Three bosons on a ring with a barrier

Three bosons (ħ = m = 1) move in the continuum on a ring of circumference 10, with −5 ≤ x ≤ 5, in the potential v(x) = 2χ[−0.25, 0.25], where χ is 1 on its interval and 0 elsewhere. They have the Rydberg-dressed repulsion w(r) = 0.5/[1 + r⁶] along the chord r = (10/π)|sin(πΔx/10)|. E is the lowest level without flux. What does a flux Φ of half a quantum do?

Bounds, including those on one-particle levels, are rounded outwards (lower ones down, upper ones up). Tabulated gaps come from the printed numbers.

The lowest one-particle levels are:
Φ | orbital | free wavenumber | energy to first order in v | certified at least
0 | 1 | 0 | 0 + 0.100 | 0.036
0 | 2, 3 | ±(1/5)π | 0.197 + 0.100 ± 0.098 | 0.198, 0.337
0 | 4, 5 | ±(2/5)π | 0.790 + 0.100 ± 0.094 | 0.795, 0.972
½ | 1, 2 | ±(1/10)π | 0.049 + 0.100 ± 0.100 | 0.049, 0.147
Dropping w gives E ≥ 3 × 0.036 = 0.108.

A preliminary trial state gives E ≤ 0.39. Bazley's inequality w ≥ P[P(w + c)⁻¹P]⁻¹P − c holds for any projection P and shift c > 0. If P keeps the orbital products with energy under the cutoff 0.39 + 3c, all others stay at or above 0.39, and a finite matrix gives the bound. Projected singly, the pairs in the orbitals (1,1,1), even or odd under exchange, would trade means for harmonic means:
pair | number | ⟨w⟩ | 1/⟨1/(w + 0.1)⟩ − 0.1
(1,1) even | 3 | 0.136 | 0.044
First order is about 0.108 + 3 × 0.136 ≈ 0.516. The cutoff 0.69 keeps six states and gives 0.266. The best trial state's main configurations in the first eight orbitals have these uncertified weights.
orbitals | energy | in that matrix's lowest state | in the best trial state
(1,1,1) | 3 × 0.036 = 0.108 | 0.9250 | 0.8007
(1,2,2) | 0.036 + 2 × 0.198 = 0.432 | 0.0382 | 0.0859
(1,1,3) | 2 × 0.036 + 0.337 = 0.409 | 0.0368 | 0.0851
(1,3,3) | 0.036 + 2 × 0.337 = 0.710 | left out | 0.0134
(2,3,4) | 0.198 + 0.337 + 0.795 = 1.330 | left out | 0.0034
(1,4,4) | 0.036 + 2 × 0.795 = 1.626 | left out | 0.0029
(2,2,5) | 2 × 0.198 + 0.972 = 1.368 | left out | 0.0023
all others | – | under 0.0005 | 0.0063

Rayleigh–Ritz gives upper bounds, and gaps are relative to w's effect, 0.274.
c | cutoff | states | lower | upper | gap | time
0.1 | 0.69 | 6 | 0.26 | 0.42 | 58% | 50 ms
0.3 | 1.29 | 16 | 0.342 | 0.401 | 22% | 60 ms
1 | 3.39 | 61 | 0.3784 | 0.3830 | 1.7% | 50 ms
2 | 6.39 | 157 | 0.38127 | 0.38194 | 0.24% | 80 ms
5 | 15.39 | 558 | 0.38169 | 0.38186 | 0.062% | 0.27 s
10 | 30.39 | 1491 | 0.381790 | 0.381826 | 0.013% | 2.2 s
At the fixed cutoff 15.39, c = 0.25 gives 0.38036, c = 2.5 gives 0.38157, c = 5 gives 0.38169 and c = 5.5 gives only the omitted states' 15.39 − 3 × 5.5 = −1.11. Altogether 0.381790 ≤ E ≤ 0.381826. Even without w, the enclosures of the orbital energies would leave a gap of 1.4×10⁻⁵.

The same method encloses the other state.
state | bound without w | main orbitals and weight | lower | upper | minus E
lowest level at Φ = ½ | 0.147 | (1,1,1), 68% | 0.453680 | 0.453696 | [0.071854, 0.071906]
The flux raises the ground state by between 0.071854 and 0.071906.

Other repulsions give:
w | ground state at Φ = 0 | at Φ = ½ | shift
0.05/[1 + r⁶] | [0.14806, 0.14809] | [0.19375, 0.19376] | [0.04566, 0.04570]
0.125/[1 + r⁶] | [0.19938, 0.19942] | [0.25262, 0.25264] | [0.05320, 0.05326]
0.25/[1 + r⁶] | [0.27109, 0.27116] | [0.33359, 0.33366] | [0.06243, 0.06257]
0.75/[1 + r⁶] | [0.46534, 0.46563] | [0.54020, 0.54048] | [0.07457, 0.07514]